A wire with eight sharp bends

A hard-walled strip of width 1 has mitred corners. Its centre line comes from infinity, turns 75° left at A, runs 1, turns 45° right at B, runs 0.5, turns 30° left at C, runs 0.5, turns 45° left at D, runs 2, turns 45° left at E, runs 2.5, turns 120° right at F, runs 3.5, turns 45° right at G, runs 1.5, turns 45° left at H, and goes on for ever. Bound the eigenvalues λₙ of −∇² below the continuum's edge π².

Bounds are rounded outwards (lower ones down, upper ones up). Gaps and binding energies come from the printed numbers.

A 60° sector of radius 2 fits into the outer corner at F, out to the inner corner. The first zero of J₃ is below 6.381, so λ₁ ≤ (6.381/2)² ≤ 10.18, too high to show binding.

Let the two leads start 1/4 beyond the first and last inner corners. Cut each lead off. A hard wall at the cut raises the levels. A Robin wall with the coefficient κ = √(t − ε), where t is that lead's threshold, can only lower any level that lies below the energy ε. With ε at the edge, finite elements (Lehmann–Goerisch from below, Ritz from above) bracket the count:

lead kept, in widths | Robin levels ≥ | hard levels ≤ | count | time
0 | 7.914, 9.014, 9.642, 10.03 | 7.916, 9.689, 10.12 | 2 to 3 | 0.6 s
1/2 | 7.914, 9.185, 9.689, 10.02 | 7.916, 9.514, 9.994 | 2 to 3 | 0.6 s
3/2 | 7.914, 9.290, 9.731, 10.00 | 7.916, 9.365, 9.867, 10.12 | 3 | 0.6 s

Putting ε at each level gives the lower bounds below, and trial tails that decay at the rate κ give the upper ones. Binding is the edge minus the upper bound.

n | κ | lower | upper | binding/edge | gap/binding
1 | 1.397 | 7.91485 | 7.91529 | 19.8% | 0.023%
2 | 0.7379 | 9.32461 | 9.32477 | 5.52% | 0.029%
3 | 0.3066 | 9.775456 | 9.775523 | 0.95% | 0.071%

So exactly three levels lie below the edge. By the same method, a lone bend has its lowest level in [9.8597, 9.8599] at 30°, [9.8208, 9.8210] at 45°, [9.5159, 9.5166] at 75° and [7.9131, 7.9186] at 120°. So by the upper bounds λ₁ binds 1.00 times as strongly as the sharpest bend alone. The table gives the trial probabilities (uncertified).

n | AB | BC | CD | DE | EF | FG | GH | both ends
1 | <0.1% | <0.1% | <0.1% | 0.2% | 49.9% | 49.9% | <0.1% | <0.1%
2 | 33.4% | 12.4% | 8.7% | 11.2% | 0.6% | 0.1% | <0.1% | 33.6%
3 | <0.1% | <0.1% | <0.1% | 0.2% | 0.6% | 18.8% | 35.1% | 45.3%